7 repelling beads joined by 11 springs

Classical beads a to g move in a plane. Each of the springs ab, ag, bc, bf, cd, cf, cg, de, dg, ef, fg has the energy r²/2, and each of the 21 pairs of beads adds −ln r, r being their distance. Springs can cross. Enclose the lowest energy E₀.

Bounds are rounded outwards (lower ones down, upper ones up), the best c down, and energies in other dimensions up. Unless stated otherwise, gaps come from the printed bounds.

For any w > 0, −ln r ≥ m(w) − wr²/2 with m = (1 + ln w)/2, and equality at w = 1/r². Giving each pair a weight w leaves Σ m(w) plus a quadratic form in the positions, with the matrix Ω = L − L(w), where L is the springs' graph Laplacian and L(w) that of the weights. So Ω ⪰ 0 proves E₀ ≥ Σ m(w).

Equal weights. The degrees are 2, 3, 4, 3, 2, 4, 4, and det(λ − L) = λ(λ − 4)(λ² − 8λ + 14)(λ³ − 10λ² + 28λ − 22). Its lowest nonzero root, 1.3446, must cover the eigenvalue 7w of L(w), so w = 0.192 (rounded down) and E₀ ≥ −6.83.

Paths. There are 11, 9, 1 pairs at graph distances D = 1, 2, 3. Try w = c/D². By Cauchy–Schwarz a pair's r² is at most D times the sum of r² along a shortest path, so it loads each spring there by c/D, shared equally among such paths. The loads, divided by c, are
ag ef: 1 + (7/3)/2 + (2/3)/3 = 2.3889
bf dg: 1 + (11/6)/2 + (1/3)/3 = 2.0278
fg: 1 + (5/3)/2 + (1/3)/3 = 1.9444
bc cd: 1 + (11/6)/2 = 1.9167
ab de: 1 + (4/3)/2 + (1/3)/3 = 1.7778
cf cg: 1 + (5/6)/2 = 1.4167
Loads up to 1 keep Ω ⪰ 0, so c ≈ 0.4186. The unrounded c gives m ≈ 0.0646, −0.6286, −1.0340 and E₀ ≥ −5.99. Testing Ω directly allows c = 0.5273, for −3.56.

Free weights. E is convex in the Gram matrix of the beads, so its minimum in 6 dimensions is easy to find, and its unrounded distances give the best w, here rounded down.
pairs | D | r | w | m | r in 2D
ab de | 1 | 1.321 | 0.573 | 0.2216 | 1.36
ag ef | 1 | 1.658 | 0.363 | −0.0067 | 1.65
bc cd | 1 | 1.374 | 0.529 | 0.1816 | 1.33
bf dg | 1 | 1.491 | 0.449 | 0.0996 | 1.50
cf cg | 1 | 0.998 | 1 | 0.5000 | 0.80
fg | 1 | 1.341 | 0.555 | 0.2056 | 1.60
ac ce | 2 | 2.129 | 0.22 | −0.2571 | 2.01
ad be | 2 | 3.129 | 0.102 | −0.6414 | 3.13
af eg | 2 | 2.421 | 0.17 | −0.3860 | 2.58
bd | 2 | 2.632 | 0.144 | −0.4690 | 2.66
bg df | 2 | 1.542 | 0.42 | 0.0662 | 1.61
ae | 3 | 3.923 | 0.0649 | −0.8675 | 4.02
Ω has the diagonal 0.507, 0.783, 0.502, 0.783, 0.507, 1.043, 1.043, and exact elimination finds only the positive pivots 0.507, 0.423, 0.214, 0.03, 0.008, 0.005. So E₀ ≥ −1.58. Weights of 14 digits (<0.01 s) give −1.56, and with the best of 150 descents in 2D,
−1.56 ≤ E₀ ≤ −1.40.

Relative to the spring energy, which the virial theorem fixes at 10.5, the gap is 52% with equal weights, 44% with paths, 21% with the best c and 1.5% with free weights. The relaxed optimum spans 3 dimensions (numerically), with Σx² = 10.3, 1.75, 0.577 along its principal axes. The trial has Σx² = 10.7, 2.24. Of the gap, from unrounded values, 4.3% is the quadratic form Ω, and the tangents lose 95.7%, led by the rows of cf (56.0%), fg (24.5%) and af (5.6%). The best energies found in 1D (0.07) and in 3D (−1.55) obey the same bound.